Finite-size gap criteria for a qubit chain with a deformed, magnetized cluster state

On an infinite chain with the states |0⟩, |1⟩, Ω has amplitudes ⋯A(s₁)A(s₂)⋯, where
A(0) = [[0,0], [1,1]]
A(1) = [[1/2,−1], [0,0]]
In H = Σhᵢ, each h projects 3 adjacent sites on the kernel of their density matrix in Ω. Bound the bulk gap Δ.

All bounds are rounded outwards (lower ones down, upper ones up). The percentage width comes from the printed bounds, as does the percentage after “at least”, which is rounded down.

The entries of A(s₁)A(s₂)A(s₃) give the 3-site states that occur in Ω:
(1,1): −|100⟩ − (1/2)|101⟩ − (1/2)|110⟩ + (1/8)|111⟩
(1,2): −|100⟩ + |101⟩ − (1/2)|110⟩ − (1/4)|111⟩
(2,1): |000⟩ + (1/2)|001⟩ − |010⟩ + (1/4)|011⟩
(2,2): |000⟩ − |001⟩ − |010⟩ − (1/2)|011⟩
They span 4 of 8 dimensions. Products of length 2 span all 2×2 matrices and 3 sites have exactly 4 zero-energy states. So on any longer stretch those differ only by their end indices, and Ω is the infinite chain's only one. The range of h is the orthogonal complement, spanned by these orthogonal vectors (squared norms in brackets):
φ₁ = |000⟩ + |010⟩ (2)
φ₂ = |001⟩ − 2|011⟩ (5)
φ₃ = |100⟩ − 2|110⟩ (5)
φ₄ = |101⟩ + 4|111⟩ (17)

H² is H plus anticommutators, and only those of overlapping terms can be negative. Projectors obey {h₁,h₂} ≥ −c(h₁ + h₂), where c² is the largest eigenvalue x < 1 of h₁h₂. Its distinct blocks with such an x above 0, with the inner products of the unnormalized vectors:
φ₁|0⟩, φ₂|0⟩ against |0⟩φ₁, |0⟩φ₃: [[1,1], [1,4]]; (100x − 9)(x − 1) = 0; x = 9/100
φ₁|1⟩, φ₂|1⟩ against |0⟩φ₂, |0⟩φ₄: [[1,1], [−2,−8]]; (425x − 18)(x − 1) = 0; x = 18/425
φ₃|1⟩, φ₄|1⟩ against |1⟩φ₂, |1⟩φ₄: [[1,−2], [−2,16]]; (7225x − 144)(x − 1) = 0; x = 0.0199
So c ≤ 0.3, and likewise 0 at distance 2: H² ≥ (1 − 2Σc)H gives Δ ≥ 2/5.

Finite-size criteria. Let εₘ be the least nonzero level of m consecutive terms. Here ε₉ ≥ 0.5263, so for weights wⱼ the translates of (Σwⱼhⱼ)² sum to at least ε₉(Σwⱼ)²H/9, by Cauchy–Schwarz. That sum counts the products of terms n apart with weight qₙ = Σwⱼwⱼ₊ₙ. Compared with q₂H², it lacks only products of commuting terms, which are ≥ 0, and h² = h and {h,h′} ≤ h² + h′² bound its excess.
Knabe's flat weights: w = (1, 1, 1, 1, 1, 1, 1, 1, 1), q = (9, 8, 7, 6, 5, 4, 3, 2, 1), so 7H² + 4H ≥ (9²/9)·0.5263H, and Δ ≥ 0.105.
Gosset and Mozgunov's j(m + 1 − j): w = (9, 16, 21, 24, 25, 24, 21, 16, 9), q = (3333, 3168, 2772, 2240, 1659, 1104, 634, 288, 81), so 2772H² + 1353H ≥ (165²/9)·0.5263H, and Δ ≥ 0.0862.

The transfer map E(X) = ΣA(s)XA(s)ᵀ is [[1,−2,−2,4], [0,0,0,0], [0,0,0,0], [4,4,4,4]]/4 on X₁₁,X₁₂,X₂₁,X₂₂. From x²(4x² − 5x − 3) = 0 its top eigenvalue is λ = (5 + √73)/8, with left eigenvector L = [[1,0.5570], [0.5570,1.443]] and right R = diag(1, 1.443). The next in modulus is −0.443, so the correlation length is 0.746.

Upper bound. Superpose, with phases zˣ = e^(ikx), the states in which site x has B in place of A, where B(0) = e₂₁, B(1) = e₁₂ in matrix units eᵢⱼ. A term of H feels only the copies with B under it, and each φ contributes (from unrounded λ, L and R, here and below):
φ | N = ⟨φ|BAA + zABA + z²AAB⟩ | tr(N†LNR)/‖φ‖²
φ₁ | (−1+z)e₂₁ + (−1+z)e₂₂ | 3.52525 − 3.52525 cos k
φ₂ | (−1/2+(1/2)z)e₂₁ + (1−z)e₂₂ | 0.977200 − 0.977200 cos k
φ₃ | (1−z)e₁₁ + (1−z)e₁₂ | 0.977200 − 0.977200 cos k
φ₄ | (1/2−(1/2)z)e₁₁ + (−1+z)e₁₂ | 0.199177 − 0.199177 cos k
The sum 5.6788 − 5.6788 cos k, over λ³tr(LR) = 14.957, is the energy per site: 0.7594 at k = π. Copies 0,1,2,3 sites apart overlap by 0.553, −0.349, 0.0913, −0.0239, and the Fourier sum of all overlaps is the squared norm per site, 1.498. So Δ ≤ 0.507. The single mode Σₓe^(ikx)(Oₓ − ⟨O⟩)Ω with O = |0⟩⟨0| and k = π gives 0.507. Optimizing B on 1, 2, 3, 4, 5, 6 sites (4, 8, 16, 32, 64, 128 parameters, 0.1 s) gives Δ ≤ 0.504795, 0.504788, 0.504788, 0.504788, 0.504788, 0.504788 at k = π.

The lower bounds from each length follow. A semidefinite program also finds a γ for which H² − γH splits into positive m-term pieces and positive distant products, so Δ ≥ γ.
m | largest matrix | εₘ ≥ | Knabe | Gosset–Mozgunov | unknowns in the program | γ | seconds
3 | 8 | 0.6218 | none | none | 24 | 0.5017 | 0.02
4 | 16 | 0.5826 | none | none | 112 | 0.504749 | 0.04
5 | 32 | 0.5607 | none | none | 480 | 0.504780 | 0.1
6 | 64 | 0.5468 | none | none | – | not run | 0.01
7 | 128 | 0.5375 | none | none | – | not run | 0.05
8 | 256 | 0.5310 | 0.0413 | none | – | not run | 0.2
9 | 512 | 0.5263 | 0.105 | 0.0862 | – | not run | 1

So 0.504780 ≤ Δ ≤ 0.504788, a width of 0.0016% of the upper bound. The level ε₉ exceeds Δ by at least 4.2%.

Multiplying A(1) by t and rebuilding h gives these brackets, from γ on 5 terms and B on 5 sites:
t | correlation length | Δ
1/3 | 0.373 | 0.863 to 0.864
1/2 | 0.484 | 0.748 to 0.749
1 | 0.746 | 0.504 to 0.505
2 | 0.910 | 0.399 to 0.401
3 | 0.847 | 0.435 to 0.436